Gap of an XYZ ferromagnet at its factorizing field on the breathing kagome lattice

Spins ½ sit on the breathing kagome lattice (each site has 2 up-triangle bonds and 2 down-triangle bonds). H sums a term h over the bonds: P + (1/2)Q on up-triangle bonds and 2P + 2Q on down-triangle bonds, where P projects on 2|↑↑⟩ − 3|↓↓⟩ and Q on the singlet. Bound the least nonzero level Δ in the limit of large tori.

All bounds are rounded outwards (lower ones down, upper ones up). The percentage width comes from the printed bounds.

In Pauli matrices, h = 3/8 − (37/104)XX′ + (11/104)YY′ + (1/8)ZZ′ − (5/52)(Z + Z′) on up-triangle bonds and h = 1 − (25/26)XX′ − (1/26)YY′ − (5/26)(Z + Z′) on down-triangle bonds. The two uniform products of |↑⟩ ± (√6/3)|↓⟩ have zero energy, and overlap by 1/5 per site.

Upper bounds. Call one ground state's spin 0 and the orthogonal spin 1. Then h on up-triangle bonds gives 01 the energy 37/52 and 11 the energy 1/13, with amplitude 11/52 for 01 ↔ 10 and −√6/13 for 01 ↔ 11; h on down-triangle bonds gives 01 the energy 25/13 and 11 the energy 2/13, with amplitude −1/13 for 01 ↔ 10 and −2√6/13 for 01 ↔ 11. Waves of a few flips become orthogonal to both ground states on large tori. One flip spread evenly over all sites costs 2 × 12/13 + 2 × 24/13 = 72/13. The normalized uniform waves of one flip, two on up-triangle bonds and two on down-triangle bonds have the matrix [[72/13,−2√6/13,−4√6/13], [−2√6/13,125/13,0], [−4√6/13,0,87/13]], whose lowest level gives Δ ≤ 5.15. The best one-flip Bloch wave found gives Δ ≤ 4.91. Bloch waves of all configurations within 1, 2, 3 moves of one flip (9, 35, 152 per cell, 0.1 s) give 4.63, 3.94, 3.89, and 12.6% of the best one's weight is on single flips. Allowing up to 5 moves gains nothing in the first 3 digits.

Lower bounds come from H² ≥ γH. In H², products of disjoint bonds are ≥ 0, and adjacent ones obey {h,h′} ≥ −c(h + h′), with c set by the worse parity sector of three spins:
down-triangle then down-triangle, on ↑↑↑, ↓↓↑, ↓↑↓, ↑↓↓: h + h′ = [[16,−12,0,−12], [−12,31,−13,0], [0,−13,26,−13], [−12,0,−13,31]]/13, {h,h′} = [[128,−252,312,−252], [−252,468,−403,313], [312,−403,338,−403], [−252,313,−403,468]]/169, c = 5/13
down-triangle then up-triangle, on ↑↑↑, ↓↓↑, ↓↑↓, ↑↓↓: h + h′ = [[48,−48,0,−24], [−48,85,−13,0], [0,−13,65,−52], [−24,0,−52,88]]/52, {h,h′} = [[256,−348,468,−504], [−348,468,−403,457], [468,−403,338,−637], [−504,457,−637,936]]/676, c = 0.2929 ≤ 0.293
up-triangle then up-triangle, on ↓↑↑, ↑↓↑, ↑↑↓, ↓↓↓: h + h′ = [[29,−13,0,−24], [−13,26,−13,0], [0,−13,29,−24], [−24,0,−24,72]]/52, {h,h′} = [[416,−377,745,−1176], [−377,338,−377,624], [745,−377,416,−1176], [−1176,624,−1176,2592]]/2704, c = 0.2182 ≤ 0.219
Also (1/2)h ≤ h² ≤ h on up-triangle bonds and h² = 2h on down-triangle bonds. So the weakest bonds, the up-triangle ones, are left with γ = 1/2 − 2 × 0.219 − 4 × 0.293 ≈ −1.1, which proves nothing.

Knabe's argument squares the star of bonds at each site, which counts each adjacent pair once and each h² twice. The star of 4 has gap ≥ 0.679. Then the weakest bonds, the down-triangle ones, are left with γ = 0.679 + 0.679 − 2 ≈ −0.64, which proves nothing.
The triangles of bonds have gap 55/52 or 42/13. Square each instead, correct the count of h², and pay c for the adjacent pairs left over. Then the weakest bonds, the up-triangle ones, are left with γ = 1 × 55/52 − 4 × 0.293 ≈ −0.11, which proves nothing.

A semidefinite program instead splits H² − γH, sharing out its nearby products and each P and Q among clusters so that every cluster's operator is ≥ 0:
clusters added | shapes so far | unknown weights | Δ ≥ | seconds
three connected sites | 3 | 8 | 0.554 | 0.04
a site with its neighbours and all their mutual bonds | 4 | 24 | 1.21 | 0.07
loops of 3 and 6 sites | 5 | 32 | 1.76 | 0.1
all connected sets of 4 | 11 | 76 | 1.77 | 0.2
all connected sets of 5 | 24 | 264 | 2.43 | 0.6
two loops with a common bond, up to 7 sites | 26 | 316 | 2.92 | 1
Without the products of disjoint bonds, the last row would give 1.15.

So 2.92 ≤ Δ ≤ 3.89, a width of 25% of the upper bound.